A separable force with a repulsive part

(a) An s wave u(r), with u(0) = 0, has the energy ∫u′² − g(∫Au)² + h(∫Bu)², where A = e^(−r), B = e^(−2r), g = 36 and h = 12. Enclose its lowest energy E₀.
(b) As in (a), with h = 48.

Bounds are rounded outwards (lower ones down, upper ones up), and the test's values are rounded towards 1. Gaps and percentages come from the rounded numbers as printed.

(a) Dropping both positive terms, E₀ ≥ −g∫A² = −36(1/2) = −18. To keep the kinetic energy, let [·, ·] be the form of the inverse of κ² − d²/dr², so that [e^(−ar), e^(−br)] = 1/((a + b)(a + κ)(b + κ)). By Cauchy–Schwarz, E₀ ≥ −κ² exactly when g([A, A] − [A, B]²/(1/h + [B, B])) ≤ 1.

Without the repulsion, κ = 7/2 passes, as g[A, A] = 36(2/81) = 8/9 ≤ 1. So E₀ ≥ −49/4.

At κ = 13/4, [A, A] = 8/289, [A, B] = 16/1071 and [B, B] = 4/441. The test gives 36(8/289 − (16/1071)²/(163/1764)) ≤ 0.91, so E₀ ≥ −169/16.

At κ = 3, [A, A] = 1/32, [A, B] = 1/60 and [B, B] = 1/100. The test gives 36(1/32 − (1/60)²/(7/75)) ≥ 1.017, so E₀ < −9.

So −10.57 ≤ E₀ ≤ −9.00, a gap of 17% of the binding energy. Numerically (uncertified) E₀ ≈ −9.232. On the same scale the lower bounds −18.00, −12.25 and −10.57 miss it by 95%, 33% and 14%, and the upper by 2.5%.

(b) Dropping both positive terms, E₀ ≥ −g∫A² = −36(1/2) = −18.

Without the repulsion, κ = 7/2 passes, as g[A, A] = 36(2/81) = 8/9 ≤ 1. So E₀ ≥ −49/4.

At κ = 5/2, [A, A] = 2/49, [A, B] = 4/189 and [B, B] = 1/81. The test gives 36(2/49 − (4/189)²/(43/1296)) ≤ 0.984, so E₀ ≥ −25/4.

At κ = 7/3, [A, A] = 9/200, [A, B] = 3/130 and [B, B] = 9/676. The test gives 36(9/200 − (3/130)²/(277/8112)) ≥ 1.058, so E₀ < −49/9.

So −6.25 ≤ E₀ ≤ −5.44, a gap of 13% of the binding energy. Numerically (uncertified) E₀ ≈ −6.059. On the same scale the lower bounds −18.00, −12.25 and −6.25 miss it by 197%, 102% and 3.2%, and the upper by 10%.